Which of P, Q, G, T1 and T2 are needed: two C–O σ bonds and four lone pairs of formic anhydride with its O3–C4 bond stretched to 1.55 Å

Formic anhydride (C₂H₂O₃, SMILES O=COC=O, with its heavy atoms numbered from the left), with its O3–C4 bond stretched from 1.36 to 1.55 Å. It lies in the xy plane. Bond lengths in Å: C2–O3 1.36. We keep 12 electrons in 8 atom-centred combinations of RHF/6-31G orbitals, and freeze the other 26. They are 1 = sp(C2→O3), 2 = sp(O3→C2), 3 = sp(O3), 4 = sp(O3→C4), 5 = sp(C4→O3), 6 = sp(O1), 7 = pz(O3), 8 = p(O1).

H = Σ h_pq E_pq + ½ Σ (pq|rs)(E_pq E_rs − δ_qr E_ps), where E_pq = a_p†a_q + b_p†b_q, and a and b annihilate up and down electrons. Our bounds are for this finite model, defined by these rounded integrals, with h_pq = h_qp, (pq|rs) = (qp|rs) = (rs|pq) and all others zero. Repulsion integrals under 8 were replaced by their mean field. All energies are in millihartree.
h11 = −4795, h22 = −6620, h33 = −6049, h44 = −6356, h55 = −3831, h66 = −4748, h77 = −5840, h88 = −4526, h12 = −492, h13 = −94, h14 = −193, h15 = −60, h16 = 45, h18 = −69, h23 = −230, h24 = −163, h25 = −123, h26 = −4, h28 = −36, h34 = −234, h35 = −155, h36 = −9, h38 = 24, h45 = −380, h46 = 15, h48 = −3, h56 = −9, h58 = −5, h68 = −62
(11|11) = 786, (11|22) = 548, (11|33) = 389, (11|44) = 416, (11|55) = 264, (11|66) = 318, (11|77) = 429, (11|88) = 364, (22|22) = 1066, (22|33) = 734, (22|44) = 805, (22|55) = 367, (22|66) = 227, (22|77) = 745, (22|88) = 254, (33|33) = 897, (33|44) = 706, (33|55) = 352, (33|66) = 187, (33|77) = 681, (33|88) = 207, (44|44) = 976, (44|55) = 476, (44|66) = 206, (44|77) = 714, (44|88) = 229, (55|55) = 725, (55|66) = 182, (55|77) = 373, (55|88) = 197, (66|66) = 884, (66|77) = 212, (66|88) = 736, (77|77) = 701, (77|88) = 233, (88|88) = 787
(12|12) = 16, (13|13) = 12, (17|17) = 12, (23|23) = 59, (24|24) = 74, (27|27) = 71, (34|34) = 59, (37|37) = 83, (45|45) = 14, (47|47) = 66, (68|68) = 111
(11|12) = 30, (11|13) = −50, (11|14) = −16, (11|15) = −15, (11|18) = −17, (11|23) = 29, (11|24) = 20, (11|25) = 14, (11|34) = −24, (22|14) = 14, (22|18) = −16, (22|23) = 60, (22|24) = 24, (22|25) = 30, (22|26) = −8, (22|28) = 12, (22|34) = −25, (22|35) = 17, (22|45) = −10, (22|68) = 9, (33|12) = −18, (33|13) = 37, (33|14) = 22, (33|18) = −9, (33|23) = 13, (33|24) = −68, (33|25) = 20, (33|28) = 8, (33|34) = 16, (33|35) = 24, (33|45) = −9, (44|12) = −15, (44|13) = 20, (44|14) = 33, (44|18) = −8, (44|23) = −26, (44|24) = 31, (44|25) = 12, (44|28) = 9, (44|34) = 62, (44|45) = 9, (44|68) = 12, (55|14) = 18, (55|15) = −8, (55|23) = −23, (55|24) = 11, (55|25) = −11, (55|34) = 32, (55|35) = −32, (55|45) = 19, (55|68) = 14, (66|13) = −19, (66|18) = −12, (66|24) = 11, (66|28) = 15, (77|13) = 13, (77|14) = 18, (77|18) = −10, (77|23) = 25, (77|25) = 16, (77|34) = 25, (77|35) = 11, (77|68) = 9, (88|13) = −22, (88|24) = 14, (88|28) = 14
(12|34) = −9, (13|24) = −11, (13|34) = 10, (14|23) = −8, (14|34) = 10, (16|68) = −8, (17|27) = 10, (17|37) = 10, (17|47) = 8, (23|24) = −14, (23|25) = 8, (23|34) = −43, (24|34) = −10, (27|37) = 39, (27|47) = 29, (37|47) = 37

We want the energy E of the lowest singlet to within 0.3. In which order should the standard conditions be added, and which make others redundant? The variational 2-RDM (two-electron reduced density matrix) lower bound, or bootstrap, is a semidefinite program. Its unknowns are the one- and two-body moments (expectation values), and it minimizes ⟨H⟩ under conditions that the true state meets. The moments that it finds, the minimizer, need not be those of any state. They can be taken real, and averaged over spin rotations and the changes of orbitals' signs that leave H unchanged. They obey the sum rules ⟨N⟩ = 12, ⟨E_pq N⟩ = 12⟨E_pq⟩ and ⟨S²⟩ = 0, with ⟨b_p†a_q S₊⟩ = 0 since S₊ = Σ a_p†b_p annihilates a singlet. The usual conditions are ⟨O†O⟩ ≥ 0 for every O that removes two electrons (the P condition), adds two (Q) or moves one (G), and each splits into a singlet and a triplet block by the spin of O. We start with Q alone. We leave aside doublet T2, which is by far the largest block. At each step we try several further conditions, and keep the cheapest that meets the target, or else the cheapest that gains at least three quarters as much as the best.

For orbital 1, say, α1 = a1†a1, β1 = b1†b1, α1′ = 1 − α1, n1 = E11, m1 = 2 − n1, q1 = n1 − 1, S1 is its spin, and z1 and s1 project on zero and single occupation. A configuration lists the number of electrons in each orbital. The upper bound comes from a trial state, here the lowest singlet eigenvector, at −38362.212. Its main configurations, with their weights rounded down, are 11211222 24.9%, 11220222 19.4%, 02211222 18.4%, 02220222 11.4%, 20211222 4.1%, 20220222 4.0%. Numbers are computed in floating point unless they are called proved. Proved bounds are rounded outwards. Unproved energies and gains can be off by 1 in their last digit, as we round them so that they add up. Working uses the printed numbers, an expectation value given without working uses the unrounded moments, and a 0 may be a small number rounded.

Step 1. Q alone gives −38921.022, which leaves a gap of 558.810. We show a few of the moments, rounded, in units of 10⁻³. We mostly pick ones that differ a lot from the trial state's, or that a test below depends on.
moment | meaning | trial state | minimizer
s5 | sp(C4→O3) singly occupied | 539 | 1543
q1q5 | excess electrons in sp(C2→O3) times excess electrons in sp(C4→O3) | 36 | 984
S1·S5 | spin correlation of sp(C2→O3) and sp(C4→O3) | 6 | −702
S4·S5 | spin correlation of sp(O3→C4) and sp(C4→O3) | −396 | 0
E13 | an electron from sp(O3) to sp(C2→O3) | −2 | 109
E53 | an electron from sp(O3) to sp(C4→O3) | 1 | 138
E54n5 | an electron from sp(O3→C4) to sp(C4→O3), times electrons in sp(C4→O3) | 286 | 807
Against the trial state, the minimizer changes the terms of H that move no electrons by −686.86. Among the others, it saves most on moving an electron from sp(O3) to sp(C4→O3) (−35.86), then an electron from sp(O3) to sp(C2→O3) (−34.75).

To find the numbered tests, we scan thousands of simple inequalities at the minimizer, and pick a few that it breaks, favouring short ones with a large estimated gain.

(1) This tests the amplitude for moving two electrons from sp(C2→O3) and sp(O3→C4) to sp(O3→C2) and sp(C4→O3) with the G operators u = b1†a5 and v = b2†a4.
⟨u†u⟩ = ⟨β1′α5⟩ = ⟨¼ − ¼ q1 + ¼ q5 − ¼ q1q5 + ⅓ S1·S5⟩ = 250 − ¼(−278) + ¼(−543) − ¼(984) + ⅓(−702) ≈ −296, which is already impossible
⟨v†v⟩ = ⟨β2′α4⟩ = ⟨¼ − ¼ q2 + ¼ q4 − ¼ q2q4 + ⅓ S2·S4⟩ = 250 − ¼(360) + ¼(558) − ¼(155) + ⅓(−59) ≈ 241
⟨u†v⟩ = ⟨−a5†b2†b1a4⟩ = ⟨−⅓ E21E54 − ⅙ E51E24⟩ = −⅓(1289) − ⅙(0) ≈ −430
For O = 3u + 2v, ⟨O†O⟩ = 9(−296) + 4(241) + 12(−430) = −6860, which is impossible. The trial state gives 303.

(2) This tests the amplitude for moving an electron from sp(O3→C4) to sp(C4→O3) with the P operators u = a5b5, v = a4b5 and w = b4a5.
⟨u†u⟩ = ⟨α5β5⟩ = ⟨½ + ½ q5 − ½ s5⟩ = 500 + ½(−543) − ½(1543) = −543, which is already impossible
⟨v†v⟩ = ⟨α4β5⟩ = ⟨¼ + ¼ q4 + ¼ q5 + ¼ q4q5 − ⅓ S4·S5⟩ = 250 + ¼(558) + ¼(−543) + ¼(−983) − ⅓(0) = 8
⟨w†w⟩ = ⟨β4α5⟩ = ⟨¼ + ¼ q4 + ¼ q5 + ¼ q4q5 − ⅓ S4·S5⟩ = 250 + ¼(558) + ¼(−543) + ¼(−983) − ⅓(0) = 8
⟨u†v⟩ = ⟨a5†a4β5⟩ = ⟨½ E54n5⟩ = ½(807) = 403.5
⟨u†w⟩ = ⟨−b5†b4α5⟩ = ⟨−½ E54n5⟩ = −½(807) = −403.5
⟨v†w⟩ = ⟨−a4†b5†b4a5⟩ = ⟨⅔ S4·S5⟩ = ⅔(0) = 0
For O = 2u − v + w, ⟨O†O⟩ = 4(−543) + 8 + 8 − 4(403.5) + 4(−403.5) − 2(0) = −5384, which is impossible. The trial state gives 240.

Erdahl's T1 condition is ⟨O†O + OO†⟩ ≥ 0 for any sum O of products of three annihilators. The three-body terms cancel. T2 is like T1, but for products of a creator followed by two annihilators. Doublet or quartet limits O to that spin.
A condition's cost is its number of Lagrange multipliers: one for an equation or inequality, and r(r + 1)/2 for each spin block with r rows, which makes 6304 for P, Q and G. Its least eigenvalue is that of its matrix at the current minimizer, in the moments' units, with a row for each distinct product of operators. Its gain is the rise in the bound when we add it and solve again.
condition | cost | least eigenvalue | gain
singlet P | 666 | −984 | 504.470
triplet P | 406 | 0 | 0.000
singlet G | 2080 | −1984 | 552.275
triplet G | 2080 | −992 | 506.666
doublet T1 | 14196 | −992 | 548.408
quartet T1 | 1596 | 0 | 0.000
quartet T2 | 25200 | −992 | 552.988
We keep singlet P, and the gap falls to 54.340.

Step 2.
moment | meaning | trial state | minimizer
s5 | sp(C4→O3) singly occupied | 539 | 599
q2q4 | excess electrons in sp(O3→C2) times excess electrons in sp(O3→C4) | 57 | −171
q2q5 | excess electrons in sp(O3→C2) times excess electrons in sp(C4→O3) | −60 | 164
q4q5 | excess electrons in sp(O3→C4) times excess electrons in sp(C4→O3) | −457 | −392
E43 | an electron from sp(O3) to sp(O3→C4) | 3 | 19

(3) This tests the amplitude for moving a pair from sp(O3→C4) to sp(C4→O3) with the T1 operators u = a5b5a8, v = a4b4a8 and w = a2a5b5, writing (u,v) for ⟨u†v + vu†⟩.
(u,u) = ⟨α5β5α8 + α5′β5′α8′⟩ = ⟨½ + ½ q5 − ½ s5 − ½ q5m8⟩ = 500 + ½(−272) − ½(599) − ½(19) = 55
(v,v) = ⟨α4β4α8 + α4′β4′α8′⟩ = ⟨½ + ½ q4 − ½ s4 − ½ q4m8⟩ = 500 + ½(287) − ½(592) − ½(−10) = 352.5
(w,w) = ⟨α2α5β5 + α2′α5′β5′⟩ = ⟨½ − ½ s5 + ½ q2q5⟩ = 500 − ½(599) + ½(164) = 282.5
(u,v) = ⟨a5†b5†b4a4⟩ = ⟨½ E54²⟩ = ½(285) = 142.5
(u,w) = ⟨−a2†a8 + a2†a8α5 + a2†a8β5⟩ = ⟨½ E28q5⟩ = ½(70) = 35
(v,w) = 0
For O = 7u − 3v − w, (O,O) = 49(55) + 9(352.5) + 282.5 − 42(142.5) − 14(35) + 6(0) = −325, which is impossible. The trial state gives 425.

(4) This tests the amplitude for moving a pair from sp(O3→C4) to sp(C4→O3) with the T2 operators u = b4†a5a8, v = b5†a4a8 and w = b4†a2a5.
(u,u) = ⟨β4′α5α8 + β4α5′α8′⟩ = ⟨¼ − ¼ q4 + ¼ q5 − ¼ q4q5 + ¼ q4m8 − ¼ q5m8 + ⅓ S4·S5 + ⅓ S4·S8 + ⅓ S5·S8⟩ = 250 − ¼(287) + ¼(−272) − ¼(−392) + ¼(−10) − ¼(19) + ⅓(−444) + ⅓(−4) + ⅓(1) = 52
(v,v) = ⟨α4β5′α8 + α4′β5α8′⟩ = ⟨¼ + ¼ q4 − ¼ q5 − ¼ q4q5 − ¼ q4m8 + ¼ q5m8 + ⅓ S4·S5 + ⅓ S4·S8 + ⅓ S5·S8⟩ = 250 + ¼(287) − ¼(−272) − ¼(−392) − ¼(−10) + ¼(19) + ⅓(−444) + ⅓(−4) + ⅓(1) = 346
(w,w) = ⟨α2β4′α5 + α2′β4α5′⟩ = ⟨¼ − ¼ q2q4 + ¼ q2q5 − ¼ q4q5 + ⅓ S2·S4 + ⅓ S2·S5 + ⅓ S4·S5⟩ = 250 − ¼(−171) + ¼(164) − ¼(−392) + ⅓(−6) + ⅓(3) + ⅓(−444) ≈ 283
(u,v) = ⟨−a5†b5†b4a4⟩ = ⟨−½ E54²⟩ = −½(285) = −142.5
(u,w) = ⟨a2†a8β4 − a2†a8α5⟩ = ⟨⅙ E28 + ⅓ E28q4 − ⅙ E28q5 + ⅙ E48E24 + ⅙ E58E25⟩ = ⅙(−246) + ⅓(−72) − ⅙(70) + ⅙(165) + ⅙(73) = −37
(v,w) = 0
For O = 7u + 3v + w, (O,O) = 49(52) + 9(346) + 283 + 42(−142.5) + 14(−37) + 6(0) = −558, which is impossible. The trial state gives 310.

condition | cost | least eigenvalue | gain
triplet P | 406 | 0.19 | 0.000
singlet G | 2080 | −159 | 50.126
triplet G | 2080 | −6.2 | 2.310
doublet T1 | 14196 | −66 | 43.938
quartet T1 | 1596 | 0 | 0.000
quartet T2 | 25200 | −66 | 48.732
The last addition has cut the gain of triplet G from 506.666 to 2.310. We keep singlet G, and the gap falls to 4.214.

Step 3. The unit is now 10⁻⁵.
moment | meaning | trial state | minimizer
z7 | pz(O3) empty | 32 | 62
S1·S5 | spin correlation of sp(C2→O3) and sp(C4→O3) | 557 | 2227
S2·S4 | spin correlation of sp(O3→C2) and sp(O3→C4) | 716 | 2567
S4·S5 | spin correlation of sp(O3→C4) and sp(C4→O3) | −39605 | −40145
E23 | an electron from sp(O3) to sp(O3→C2) | 426 | 598

(5) This tests the spins and occupations of pz(O3) with the G operators u = α7′ and v = β7′.
⟨u†u⟩ = ⟨α7′⟩ = ⟨½ m7⟩ = ½(90) = 45
⟨v†v⟩ = ⟨β7′⟩ = ⟨½ m7⟩ = ½(90) = 45
⟨u†v⟩ = ⟨α7′β7′⟩ = ⟨z7⟩ = 62
For O = u − v, ⟨O†O⟩ = 45 + 45 − 2(62) = −34, which is impossible. The trial state gives 0.

(6) This tests the amplitude for moving two electrons from sp(O3→C2) and sp(O3→C4) to sp(C2→O3) and sp(C4→O3) with the T2 operators u = b4†a4a5, v = b5†a4a5 and w = b1†a2a4.
(u,u) = ⟨α4β4′α5 + α4′β4α5′⟩ = ⟨½ s4 + ⅔ S4·S5⟩ = 52
(v,v) = ⟨α4α5β5′ + α4′α5′β5⟩ = ⟨½ s5 + ⅔ S4·S5⟩ = 463
(w,w) = ⟨β1′α2α4 + β1α2′α4′⟩ = ⟨¼ − ¼ q1q2 − ¼ q1q4 + ¼ q2q4 + ⅓ S1·S2 + ⅓ S1·S4 + ⅓ S2·S4⟩ = 25653
(u,v) = ⟨b5†b4 − b5†b4α4 − b5†b4α5⟩ = ⟨−½ E54n5 + ½ E54m4⟩ = −239
(u,w) = ⟨a5†b1†b4a2⟩ = ⟨⅙ E12E54 + ⅓ E52E14⟩ = −1806
(v,w) = ⟨a2†b5†b1a5⟩ = ⟨⅙ E21 + ⅙ E21q5 + ⅓ E51E25⟩ = −428
For O = 14u + 6v + w, (O,O) = 196(52) + 36(463) + 25653 + 168(−239) + 28(−1806) + 12(−428) = −43343, which is impossible. The trial state gives 24849.

condition | cost | least eigenvalue | gain
triplet P | 406 | 69 | 0.000
triplet G | 2080 | −839 | 2.766
doublet T1 | 14196 | −715 | 3.050
quartet T1 | 1596 | 14 | 0.000
quartet T2 | 25200 | −845 | 3.989
The last addition has raised the gain of triplet G from 2.310 to 2.766. We keep quartet T2, and the gap falls to 0.225.

That meets the target. Have later blocks made earlier ones redundant? We try without each, as long as one of P, Q and G stays whole to keep the moments bounded.
without | cost saved | gap
singlet P | 666 | 0.352
singlet G | 2080 | 5.608
quartet T2 | 25200 | 4.214
The target needs each of these.

T2′ extends T2 by letting each of its two squares add its own single annihilators, on any of the same orbitals, to O.
We are left with singlet Q, triplet Q, singlet P, singlet G and quartet T2, which cost 29018 and leave 0.225. For comparison, P, Q and G leave 1.448, and all nine blocks leave 0.184. Adding all of T2′ to those, at a cost of 164856, would leave 0.014.

For the conditions that we kept, the Lagrange multipliers write H as a constant plus terms with nonnegative expectation values (a sum-of-squares certificate, too long to print). Rounding them and the trial state, checking in exact arithmetic and rounding the result outwards proves −38362.438 ≤ E ≤ −38362.211.
Evaluating the certificate in the trial state shows where the remaining gap is, rounded so as to add up: 0.012 in singlet Q, 0.003 in triplet Q, 0.019 in singlet P, 0.102 in singlet G and 0.089 in quartet T2.